First stop band of a dielectric stack of five layers

An infinite stack of period 1 has thicknesses d = 0.15, 0.35, 0.15, 0.05 and 0.3 and permittivities ε = 9, 2.25, 12, 3 and 12. Let ν be the period over the vacuum wavelength, and λ = (2πν)². At normal incidence −(p u′)′ = λ w u, with p = 1 and w = ε. Bound the edges ν₁ and ν₂ of the first gap.

Bounds are rounded outwards (lower ones down, upper ones up). Percentages come from the printed numbers, and those after “at least” are rounded down.

The edges are the two lowest antiperiodic eigenvalues λⱼ = 1/xⱼ, and by Hadamard's theorem the period's transfer matrix has (2 + tr T)/4 = Π(1 − λxⱼ). A layer with r = d/p, m = wd and φ² = λrm multiplies (u, pu′) by [[cos φ, r sin φ/φ], [−λm sin φ/φ, cos φ]]. The running product T is a power series with exact rational coefficients, shown here cut short and rounded:

through layer | r | m | T₁₁ | T₁₂ | T₂₁ | T₂₂
1 | 0.15 | 1.35 | 1 − 0.10125λ + 0.0017086λ² | 0.15 − 0.0050625λ | −1.35λ + 0.0455625λ² | 1 − 0.10125λ + 0.0017086λ²
2 | 0.35 | 0.7875 | 1 − 0.71156λ + 0.056480λ² | 0.5 − 0.07725λ | −2.1375λ + 0.34752λ² | 1 − 0.35719λ + 0.028241λ²
3 | 0.15 | 1.8 | 1 − 1.1672λ + 0.22213λ² | 0.65 − 0.20508λ | −3.9375λ + 1.9979λ² | 1 − 1.3922λ + 0.25905λ²
4 | 0.05 | 0.15 | 1 − 1.3678λ + 0.32665λ² | 0.7 − 0.27719λ | −4.0875λ + 2.1879λ² | 1 − 1.4934λ + 0.29516λ²
5 | 0.3 | 3.6 | 1 − 3.1341λ + 1.9910λ² | 1 − 1.1572λ | −7.6875λ + 9.9673λ² | 1 − 4.5534λ + 2.6017λ²

The full, unrounded product has
(2 + tr T)/4 ≈ 1 − 1.921875 λ + 1.14817 λ² − 0.269205 λ³ + 0.0335083 λ⁴ − 0.00258382 λ⁵ + …

The xⱼ are the Green's operator's eigenvalues, all positive, and Newton's identities give its traces sₙ = Σ xⱼⁿ:
s₁ = Σr Σm/4 = 1×7.6875/4 = 1.921875
s₂ ≈ 1.921875 s₁ − 1.14817 × 2 ≈ 1.39726
s₃ ≈ 1.921875 s₂ − 1.14817 s₁ + 0.269205 × 3 ≈ 1.28633
s₄ ≈ 1.921875 s₃ − 1.14817 s₂ + 0.269205 s₁ − 0.0335083 × 4 ≈ 1.25122
s₅ ≈ 1.921875 s₄ − 1.14817 s₃ + 0.269205 s₂ − 0.0335083 s₁ + 0.00258382 × 5 ≈ 1.25243

Since x₁ ≤ s₁, ν₁ ≥ 0.114 (Lyapunov, Krein). The ratio sₙ/sₙ₋₁ bounds x₁ from below, being a weighted mean of the xⱼ. Likewise the roots of (s₃ − xs₂)(s₅ − xs₄) = (s₄ − xs₃)² are Ritz values, and bound x₁ and x₂ from below. From these s₂ to s₅, x² − 1.5004x + 0.48579 ≈ 0, so x₁ ≥ 1.0277 and x₂ ≥ 0.472. Each leaves less of s₅ for the other: x₁⁵ + x₂⁵ ≤ s₅, with x₂ ≤ x₁, gives x₁ ≤ 1.0422 and x₂ ≤ 0.639. The exact traces confirm all four. Without rounding, in terms of ν = 1/(2π√x), and ending at other traces, against a true gap of about 0.05774 (uncertified, from the roots of 2 + tr T):

last trace | ν₁ | ν₂ | share of the gap proved
1 | ≥ 0.114 | ≥ 0.162 | none
2 | [0.146, 0.187] | ≥ 0.174 | none
3 | [0.152, 0.166] | ≥ 0.178 | 20.8%
4 | [0.1547, 0.1604] | [0.184, 0.373] | 40.9%
5 | [0.1559, 0.1570] | [0.199, 0.232] | 72.7%
6 | [0.15623, 0.15634] | [0.2104, 0.2165] | 93.6%
7 | [0.1562664, 0.1562752] | [0.21340, 0.21438] | 98.9%
8 | [0.1562693, 0.1562702] | [0.21391, 0.21407] | 99.8%
9 | [0.1562696, 0.1562697] | [0.213992, 0.214018] | 99.97%

Nine traces take 25 ms and forbid 0.1562697 < ν < 0.213992, a band 31% as wide as its central frequency. By their upper bounds, the two edges supply at least 53% and 28% of s₁, and 86% and 13% of s₃. The travel time is Σ√(rm) ≈ 0.450 + 0.525 + 0.520 + 0.0866 + 1.04, so Bragg's condition gives ν ≈ 0.191, inside the gap.